Deep tunnelling of CD₃ in ethyl cyanate

The CD₃ group of ethyl cyanate (SMILES CCOC#N), with the dihedral C–C–O–C near 175°, turns about its C–C bond. In cm⁻¹, on 2π-periodic functions,

H = −3.64 d²/dφ² + V, V = 1147(1 − cos 3φ)/2 − 5(1 − cos 6φ)/2.

V was fitted to MP2/def2-TZVP energies along a relaxed scan, and F = 3.64 comes from the reduced moment of inertia; the rounded numbers define H.

The ground state, of energy E₀, has period 2π/3. The lowest level whose state gains a phase exp(2πi/3) over that angle lies higher by δ. Bound δ without subtracting two energies. All claims are about this model, not about experiment.

Bounds on E₀, δ and the integrals M and R are rounded outwards (lower ones down, upper ones up), but the tabulated q± and ψ± to the nearest. Ratios, percentages and bounds on δ come from the printed numbers.

Put θ = 3φ, let ψ be the ground state, and write M = ∫ψ² dθ and R = ∫ψ⁻² dθ over one period. Write the other state as fψ, with f(θ + 2π) = exp(2πi/3)f(θ). Then δ = min 32.76∫ψ²|f′|²/∫ψ²|f|². Over any period f changes by √3|f|, so by Cauchy–Schwarz 3|f|² ≤ R∫ψ²|f′|², and δ ≥ 98.28/(MR). Since 4·5 < 1147, V rises all the way from θ = 0 to π, and ψ falls. Now try f = 1 + (exp(2πi/3) − 1)t, with t(θ) = R⁻¹∫₀^θ ψ⁻². It has |f|² = 1 − 3t(1 − t), and ψ²t ≤ θ/R up to π, so ∫ψ²|f|² ≥ M − 3π²/R and δ ≤ 98.28/(MR − 3π²).

A rough E₀ is enough. With c = cos θ, exp(2.8c) has local energy 311.6616 − 481.772c + 261.8384c² ≥ 90, which is Barta's lower bound. The state cos^10(θ/2) has ⟨c⟩ = 10/11 and energy 32.76·10²/76 + 1147/22 − 5·21/(11·12) ≈ 43.11 + 52.14 − 0.80. So 90 ≤ E₀ ≤ 94.5.

Start at the barrier top with ψ = 1, ψ′ = 0, and follow ψ″ = qψ, q = (V − E₀)/32.76, into the well. By Sturm's comparison a larger q makes ψ larger. On 4 steps of 45°, use q₊ = (max V − 90)/32.76 or q₋ = (min V − 94.5)/32.76, with values of ψ± at each step's end:

θ | V | q₋ | q₊ | ψ₋ | ψ₊
180° to 135° | 1147.0 to 976.5 | 26.92 | 32.26 | 29.4 | 43.3
135° to 90° | 976.5 to 568.5 | 14.47 | 27.06 | 690 | 2690
90° to 45° | 568.5 to 165.5 | 2.166 | 14.61 | 3760 | 64000
45° to 0° | 165.5 to 0.0 | −2.885 | 2.304 | held | 356000

The first entries are cosh(5.189π/4) and cosh(5.680π/4). ψ₋ is held constant from the step on which it would turn down, since the true ψ keeps rising. Integrating exactly, M ≤ 2∫ψ₊² ≤ 6.76×10¹⁰ and R ≤ 2∫ψ₋⁻² ≤ 0.386, which already proves δ ≥ 3.76×10⁻⁹ cm⁻¹. The table refines the steps, and its starred rows use 94.083 ≤ E₀ ≤ 94.084, from 13 plane waves and a Schur complement.

steps | M | R | δ | upper/lower | time
4 | [2.98×10⁷, 6.76×10¹⁰] | [0.352, 0.386] | [3.76×10⁻⁹, 9.37×10⁻⁶] | 2500 | 1 ms
20 | [1.07×10⁹, 5.29×10⁹] | [0.3524, 0.3550] | [5.23×10⁻⁸, 2.61×10⁻⁷] | 5.0 | 2 ms
100 | [1.97×10⁹, 2.96×10⁹] | [0.3527, 0.3538] | [9.38×10⁻⁸, 1.42×10⁻⁷] | 1.51 | 8 ms
500 | [2.22×10⁹, 2.63×10⁹] | [0.35283, 0.35366] | [1.05×10⁻⁷, 1.26×10⁻⁷] | 1.20 | 30 ms
2500 | [2.28×10⁹, 2.57×10⁹] | [0.35285, 0.35363] | [1.08×10⁻⁷, 1.23×10⁻⁷] | 1.14 | 200 ms
2500* | [2.302×10⁹, 2.331×10⁹] | [0.353547, 0.353559] | [1.192×10⁻⁷, 1.208×10⁻⁷] | 1.013 | 200 ms
20000* | [2.3147×10⁹, 2.3183×10⁹] | [0.3535519, 0.3535535] | [1.1990×10⁻⁷, 1.2010×10⁻⁷] | 1.0017 | 1.4 s

At 2500 steps the rough E₀ accounts for 90% of ln(upper/lower). In the end E₀ is known to 0.001 cm⁻¹ and δ to 2.0×10⁻¹⁰, or 0.17% of itself; subtraction would need both levels to 12 digits (uncertified, it gives 1.2000×10⁻⁷). Half a tunnelling period of the CD₃ group in ethyl cyanate is about 0.00014 s. Mathieu's deep-well formula 196.56·√(2/π)·s^(3/4)·exp(−4√s), with s = 1147/32.76 ≈ 35.0122 and the term −5(1 − cos 6φ)/2 ignored, gives 1.19×10⁻⁷, or 0.992 times the lower bound.

Gaps and ratios use the printed bounds unless stated. Intermediate decimals and uncertified values are each rounded from full precision. The final bounds are the row with 20000 steps, and the worked staircase is the first row.